Randomly cut springs in a harmonic honeycomb lattice: the zero-point energy

Atoms of mass 1 on the infinite honeycomb lattice have one displacement x each. A site has 3 neighbours. A bond costs ½K(x_i − x_j)², with K = 1, and each site has a tether 2x². Independently, with probability 1/2, each bond is removed.
Bound the quantum ground-state energy per atom, e, with ħ = 1.

Bounds and ranges, including those in percent, are rounded outwards (lower ends down, upper ends up). Gaps and other percentages come from the printed bounds.

Let ξ = 1 or 0 be the factor on a bond's stiffness, so that ξ_k = ⟨ξᵏ⟩ = 1/2 for every k ≥ 1. With D the force-constant matrix in mass-weighted coordinates, e = ½ tr √D per atom. This is 1.312405 to 1.312406 if every ξ = 1, and 0.999999 to 1.000001 if every ξ = 0. It is jointly concave in the ξ's and, as a trace norm, jointly convex in their square roots. By Jensen's inequality, the uniform crystal with ξ = 1/2 gives e ≤ 1.1690, and that with ξ = 1/4 = ⟨√ξ⟩² gives e ≥ 1.0885. Raising one ξ lowers D^(−1/2), and with it the slope of e in any other, so e is also concave in the probability. Two pure domains thus give e ≥ 1/2 × 1.312405 + 1/2 × 0.999999 ≥ 1.1562.

At most μ₀ = 1 mode per atom can have ω > 0. The moments μ_k = tr Dᵏ per atom are sums over closed walks on the springs. Staying on one has the weight K(1/m_i + 1/m_j), and stepping to another at the same atom ±K/m (a tether is a spring with one end fixed). Using one bond j times brings a factor ξ_j:
μ₁ = 4 + 3ξ₁ = 11/2
μ₂ = 16 + 24ξ₁ + 6ξ₂ + 6ξ₁² = 65/2
μ₃ = 64 + 144ξ₁ + 72ξ₂ + 72ξ₁² + 12ξ₃ + 36ξ₁ξ₂ + 6ξ₁³ = 823/4
μ₄ = 256 + 768ξ₁ + 576ξ₂ + 576ξ₁² + 192ξ₃ + 576ξ₁ξ₂ + 96ξ₁³ + 24ξ₄ + 96ξ₁ξ₃ + 54ξ₂² + 84ξ₁²ξ₂ = 1384

Now 2e sums ω over the modes, and μ_k sums ω²ᵏ. By Hölder's inequality, e ≤ ½√(μ₀μ₁) ≤ 1.1727 and e ≥ ½√(μ₁³/μ₂) ≥ 1.1312. Polynomials that are nonnegative for ω ≥ 0 and have no odd power beyond ω, summed over the modes, do better:
(ω − 2)²(ω − 3)²(ω² + 10ω + 31) = ω⁶ − 32ω⁴ + 583ω² − 1500ω + 1116 ≥ 0, so 3000e ≤ 1116μ₀ + 583μ₁ − 32μ₂ + μ₃, or e ≤ 1.1628.
ω(ω − 2)²(ω − 3)²(31ω³ + 310ω² + 1111ω + 1500) = 31ω⁸ − 842ω⁶ + 8623ω⁴ − 50004ω² + 54000ω ≥ 0, so 108000e ≥ 50004μ₁ − 8623μ₂ + 842μ₃ − 31μ₄, or e ≥ 1.1584.

Such polynomials with n double roots need the moments up to μ_2n, and the best roots are Gauss nodes. The moments are exact, from an expansion in the fluctuations of ξ with the listed number of terms.
n | μ_2n/μ_(2n−1) | terms | e ≥ | e ≤ | gap/upper bound | seconds from n − 1 to n
2 | 6.73 | 61 | 1.16119 | 1.16239 | 0.10% | 0.002
3 | 7.35 | 323 | 1.162206 | 1.162245 | 0.0034% | 0.003
4 | 7.76 | 1607 | 1.162240 | 1.162242 | 0.00017% | 0.006
In all, 1.162240 ≤ e ≤ 1.162242.

The random mixture lies 0.522% to 0.523% above two pure domains. At other probabilities, with n = 8:
probability | μ₁ | μ₂ | e ≥ | e ≤ | excess over domains
0.1 | 6.7 | 47.86 | 1.283293 | 1.283294 | 0.166% to 0.167%
0.25 | 6.25 | 41.875 | 1.238775 | 1.238776 | 0.362% to 0.363%
0.75 | 4.75 | 23.875 | 1.082684 | 1.082685 | 0.424% to 0.426%
0.9 | 4.3 | 19.06 | 1.033455 | 1.033456 | 0.214% to 0.215%